Klein–Gordon levels of a spinless particle in a half-screened charge, from both sides

In the continuum in three dimensions (ħ = c = 1, unit mass), (E − V)²ψ = (1 − ∇²)ψ with V = −0.225(1 + e^(−r))/r. The less singular solution is taken at r = 0. Bound the lowest positive E for ℓ = 0, ℓ = 1 and ℓ = 2. Errors are relative to the binding energy 1 − E.

Bounds are rounded outwards (lower ones down, upper ones up). Errors come from the printed numbers.

In each sector, and for any φ(r), completing a square gives 1 − ∇² ≥ M = 1 + φ′ + (2ℓ + 2)φ/r − φ². A solution needs (E − V)² ≥ M somewhere, and V ≤ 0, so E ≥ inf L with L = V + √M. From above, a trial energy E < 1 is at or above the level once ⟨(E − V)²⟩ ≥ 1 + ⟨p²⟩ in some state, so any reduced radial function u gives E ≤ ⟨V⟩ + √(1 + ⟨p²⟩ − ⟨V²⟩ + ⟨V⟩²). From a simple start, and with coefficients from convex optimization, each step adds the term that does best and can be rounded and proved in interval arithmetic, with near ties going to the shorter formula. A few of the others, picked by rank, are compared with it, using unrounded and uncertified optima. The tables give L at a few radii, the lower bound's error, and the time to round and prove it. Errors are measured from the middle of a validated node count's interval.

Take ℓ = 0. As V ≥ −0.45/r, N = ½ + √(0.25 − 0.2025) ≈ 0.717945 gives E ≥ N/√(N² + 0.2025) ≥ 0.847 (194%).
1. With φ = 0.36/r + 0.37, M = 0.2304/r² + 0.4736/r + 0.8631 and L ≥ 0.9277, tightest at r ≈ 0.39 and ∞.
2. Adding r/(2 + r) removes 96% of the error. That gain would be 99.6% as large with e^(−0.5r) and 60% with r e^(−2r). With φ = 0.2821/r + 0.46 − 0.181r/(2 + r), M = 0.20251959/r² + 0.660468/r + 0.7884 − 0.4408798/(2 + r) + 0.16652r/(2 + r) + 0.181r/(2 + r)² − 0.032761r²/(2 + r)² and L ≥ 0.94722, tightest at r ≈ 0.55 and 3.4.
3. Adding r/√(4 + r²) removes 50% of the error. That gain would be 77% as large with r e^(−2r) and 22% with r/(4 + r²). With φ = 0.2821/r + 0.457 − 0.1r/(2 + r) − 0.05234r/√(4 + r²), φ′ + 2φ/r = 0.2821/r² + 0.914/r − 0.2(3 + r)/(2 + r)² − 0.10468(6 + r²)/(4 + r²)^(3/2) and L ≥ 0.94761, tightest at r ≈ 0.90 and 5.1.
4. Adding e^(−0.5r) removes 85% of the error. That gain would be 95% as large with r/(25 + r²) and 36% with 1/(0.5 + r). With φ = 0.2822/r + 0.396 − 0.04r/(2 + r) − 0.03837r/√(4 + r²) + 0.05634e^(−0.5r), φ′ + 2φ/r = 0.2822/r² + 0.792/r − 0.08(3 + r)/(2 + r)² − 0.07674(6 + r²)/(4 + r²)^(3/2) + 0.02817(4/r − 1)e^(−0.5r) and L ≥ 0.947944, tightest at r ≈ 0.11, 1.3, 4.1 and 20.
A node count gives 0.9480036 < E < 0.9480037.
step | L(0.2) | L(1.1) | L(2.8) | L(5.6) | L(10) | error | time
1 | 0.9524 | 0.9456 | 0.9451 | 0.9369 | 0.9329 | 39% | 50 ms
2 | 0.94987 | 0.94788 | 0.94735 | 0.94823 | 0.95131 | 1.5% | 0.1 s
3 | 0.95027 | 0.94769 | 0.94811 | 0.94763 | 0.94849 | 0.76% | 0.2 s
4 | 0.948069 | 0.947954 | 0.947991 | 0.947991 | 0.948042 | 0.11% | 0.4 s
u = r e^(−0.42r) has ⟨p²⟩ = 0.1764, ⟨V⟩ = −483273/4232000 ≈ −0.11419 and ⟨V²⟩ ≈ 0.03945, so the root is about 1.07238 and E ≤ 0.9582 (20%). u = r^0.7 e^(−0.35r) has ⟨p²⟩ ≈ 0.306250, ⟨V⟩ ≈ −0.144983 and ⟨V²⟩ ≈ 0.132236, so the root is about 1.093176 and E ≤ 0.94820 (0.38%). The Schrödinger level, near 0.96762 with its rest mass, is too high by about 38%.

Take ℓ = 1. As V ≥ −0.45/r, N = ½ + √(2.25 − 0.2025) ≈ 1.93091 gives E ≥ N/√(N² + 0.2025) ≥ 0.9739 (308%).
1. With φ = 0.1/r + 0.11, M = 0.29/r² + 0.418/r + 0.9879 and L ≥ 0.99348, tightest at r ≈ 16.
2. Adding r/(4 + r²) removes 95% of the error. That gain would be 90% as large with r/(1 + r). With φ = 0.27/r + 0.11293 − 0.2473r/(4 + r²), M = 0.7371/r² + 0.3907378/r + 0.9872468151 − 1.102958/(4 + r²) + 0.055855178r/(4 + r²) + 0.43344271r²/(4 + r²)² and L ≥ 0.9935999, tightest at r ≈ 14.
3. Adding e^(−0.5r) removes 54% of the error. That gain would be 67% as large with r/(1 + r²). With φ = 0.15/r + 0.1128 − 0.12566r/(4 + r²) + 0.0191e^(−0.5r), φ′ + 4φ/r = 0.45/r² + 0.4512/r − 0.12566(20 + 3r²)/(4 + r²)² + 0.00955(8/r − 1)e^(−0.5r) and L ≥ 0.9936036, tightest at r ≈ 9.5 and 22.
A node count gives 0.993606807 < E < 0.993606808.
step | L(5) | L(12) | L(20) | L(32) | L(50) | error | time
1 | 0.99542 | 0.99355 | 0.99350 | 0.99359 | 0.99369 | 2.0% | 50 ms
2 | 0.9936194 | 0.9936001 | 0.9936001 | 0.9936000 | 0.9936002 | 0.11% | 0.1 s
3 | 0.9936674 | 0.9936048 | 0.9936038 | 0.9936047 | 0.9936074 | 0.050% | 0.2 s
u = r² e^(−0.11r) has ⟨p²⟩ = 0.0121, ⟨V⟩ ≈ −0.0123881 and ⟨V²⟩ ≈ 0.0002068, so the root is about 1.0060053 and E ≤ 0.993618 (0.18%). u = r^1.96 e^(−0.112r) has ⟨p²⟩ ≈ 0.013063014, ⟨V⟩ ≈ −0.012873663 and ⟨V²⟩ ≈ 0.000225306, so the root is about 1.006480720 and E ≤ 0.99360706 (0.0039%).

Take ℓ = 2. As V ≥ −0.45/r, N = ½ + √(6.25 − 0.2025) ≈ 2.95917 gives E ≥ N/√(N² + 0.2025) ≥ 0.98863 (303%).
1. With φ = 0.056/r + 0.0744, M = 0.276864/r² + 0.4380672/r + 0.99446464 and L ≥ 0.997165, tightest at r ≈ 42.
2. Adding r/(4 + r²) removes 99% of the error. That gain would be 91% as large with 1/(2 + r). With φ = 0.087/r + 0.075045 − 0.0768r/(4 + r²), M = 0.427431/r² + 0.43721217/r + 0.994368247975 − 0.5242368/(4 + r²) + 0.011526912r/(4 + r²) + 0.14770176r²/(4 + r²)² and L ≥ 0.99718014, tightest at r ≈ 33 and ∞.
A node count gives 0.9971803200 < E < 0.9971803202.
step | L(20) | L(29) | L(44) | L(64) | L(100) | error | time
1 | 0.997244 | 0.997179 | 0.997166 | 0.997173 | 0.997186 | 0.54% | 60 ms
2 | 0.99718068 | 0.99718015 | 0.99718016 | 0.99718018 | 0.99718018 | 0.0064% | 0.2 s
u = r³ e^(−0.075r) has ⟨p²⟩ = 9/1600 = 0.005625, ⟨V⟩ ≈ −0.0056250277 and ⟨V²⟩ ≈ 0.0000379717, so the root is about 1.0028053995 and E ≤ 0.997180372 (0.0018%).

Without the node counts, the best bounds above put the steps from one of these levels to the next between 0.04540 and 0.04567, and between 0.0035730 and 0.0035768.